¹⁶O in the p1/2–s1/2–d5/2 shell model with a surface delta force, spin 6

¹⁶O is modelled as two protons and two neutrons outside an inert ¹²C core, in the finite basis of the orbits 0p1/2, 1s1/2 and 0d5/2 at ε = 0, 3.1 and 3.9 MeV. They interact only through the surface delta force −4πA δ(Ω₁₂), with all radial integrals set to 1 and A = 0.8 MeV. Bound E, the lowest of the 15 levels with spin I = 6 and either parity.

After allowing for any numerical error, bounds are rounded outwards (lower ones down, upper ones up). Gaps come from the printed numbers, and each set of other percentages is rounded to sum to 100%, counting any unlisted rest.

Diagonal elements of the interaction V, in MeV:
p1/2–p1/2, J = 0, 1: −0.80, −0.80
p1/2–s1/2, J = 0, 1: −1.60, −1.07 (T = 0) and 0, −0.53 (T = 1)
p1/2–d5/2, J = 2, 3: −1.60, −0.91 (T = 0) and 0, −0.69 (T = 1)
s1/2–s1/2, J = 0, 1: −0.80, −0.80
s1/2–d5/2, J = 2, 3: −0.64, −1.60 (T = 0) and −0.96, 0 (T = 1)
d5/2–d5/2, J = 0…5: −2.40, −1.30, −0.55, −0.73, −0.23, −1.14
Between J = 0 pairs in p1/2, s1/2, d5/2, V ≈ [−0.80, −0.80, −1.39; −0.80, −0.80, −1.39; −1.39, −1.39, −2.40].

Average over all determinants of protons (p1/2)², neutrons (p1/2)². Pair counts times means of the unrounded V, isospin 0 then 1, are 3·(−0.800) + 3·(−0.800) for p1/2–p1/2. With Σε = 0, this centroid, taken without regard to spin, is −4.80.

H is the sum over 6 pairs of V + (ε₁ + ε₂)/3, whose lowest eigenvalues, with their (J, T), are at least −2.373 (0⁺, 1), −1.128 (1⁺, 0), −0.567 (0⁻, 0) and −0.301 (2⁻, 0). So E ≥ 6·(−2.373) ≥ −14.24. By Yang's bound one pair state holds at most 4·18/(2·20) = 9/5 pairs, so filling the multiplets gives E ≥ (27/5)·(−2.373) + (3/5)·(−1.128) ≥ −13.50.

Minimizing ⟨H⟩ over two-body density matrices that obey necessary conditions gives a lower bound. Coupled to good angular momentum, the matrix has 30 entries, with ⟨I²⟩ = 42 (which fixes the spin only on average). D, Q and G require ⟨O†O⟩ ≥ 0 for O = aa, a†a† and a†a, and T1 and T2 require ⟨O†O + OO†⟩ ≥ 0 for a†a†a† and a†a†a, in blocks labelled by the rank, parity and isospin of O. Where a row's optimum clearly violates a block not yet imposed, one is named.
conditions | blocks, largest size | E ≥ | gap | violated eigenvalue | time
D | 16, 3 | −3.08 | 148% | G(1⁺, 0): −0.71 | 20 ms
DQ | 32, 3 | −3.08 | 148% | G(1⁺, 0): −0.71 | 20 ms
DG | 36, 3 | 2.10 | 19% | T2(3/2⁺, 3/2): −0.060 | 30 ms
DQG | 52, 3 | 2.10 | 19% | T2(3/2⁺, 3/2): −0.060 | 30 ms
+T1 | 75, 8 | 2.10 | 19% | T2(3/2⁺, 3/2): −0.060 | 70 ms
+T2 | 102, 24 | 2.71 | 3.3% | – | 0.2 s
From above, diagonalization in the better parity sector (13 states, 10 ms) gives 2.84. So 2.71 ≤ E ≤ 2.84 MeV, with the lower bound from the +T2 row, whose own certificate isn't printed. Gaps to that upper bound are shares of 4.00 MeV, the depth of V's lowest eigenvalue.

In the trial state, the DQG certificate's squares make up its gap of 0.74 MeV (G 91%, D 9%). Of its 20 G blocks, these matter most. Listed, from unrounded values, are the lowest eigenvalue at the DQ optimum, the MeV lost if the block is dropped, its squares' value in the trial state, and the main transitions in its leading square.
block | eigenvalue | loss | value | transitions
(0⁺, 1) | −0.25 | 1.6 | <0.001 | 97% d5/2→d5/2
(1⁺, 0) | −0.71 | 0.13 | 0.26 | 91% s1/2→s1/2, 9% p1/2→p1/2
(1⁻, 0) | −0.31 | 0.094 | 0.20 | 88% s1/2→p1/2, 12% p1/2→s1/2
(1⁺, 1) | −0.18 | 0.031 | 0.17 | 99% d5/2→d5/2
(0⁻, 1) | 0.00 | 0.0085 | 0.03 | 88% s1/2→p1/2, 12% p1/2→s1/2

The orbits' occupations (uncertified), and the number of pairs in the fullest J = 0 isotriplet:
optimum | p1/2 | s1/2 | d5/2 | pairs
DQ | 1.42 | 0.33 | 2.25 | 3.20
DQG | 1.47 | 0.12 | 2.41 | 1.16
+T1 | 1.47 | 0.12 | 2.41 | 1.16
+T2 | 1.83 | 0.04 | 2.13 | 0.36
diagonalization | 1.99 | 0.004 | 2.01 | 0

The lowest level of each of these spins, with the same H, has these two lower bounds and upper bound:
I | DQG | +T2 | E ≤
0 | −6.78 | −6.66 | −6.61
2 | −5.91 | −5.55 | −0.96
4 | −3.30 | −2.42 | 1.12
6 | 2.10 | 2.71 | 2.84
8 | 9.50 | 11.63 | 11.67
Above the I = 0 level, I = 2 lies at 1.06 to 5.70, I = 4 lies at 4.19 to 7.78 and I = 6 lies at 9.32 to 9.50 MeV, and I = 8 lies above it too.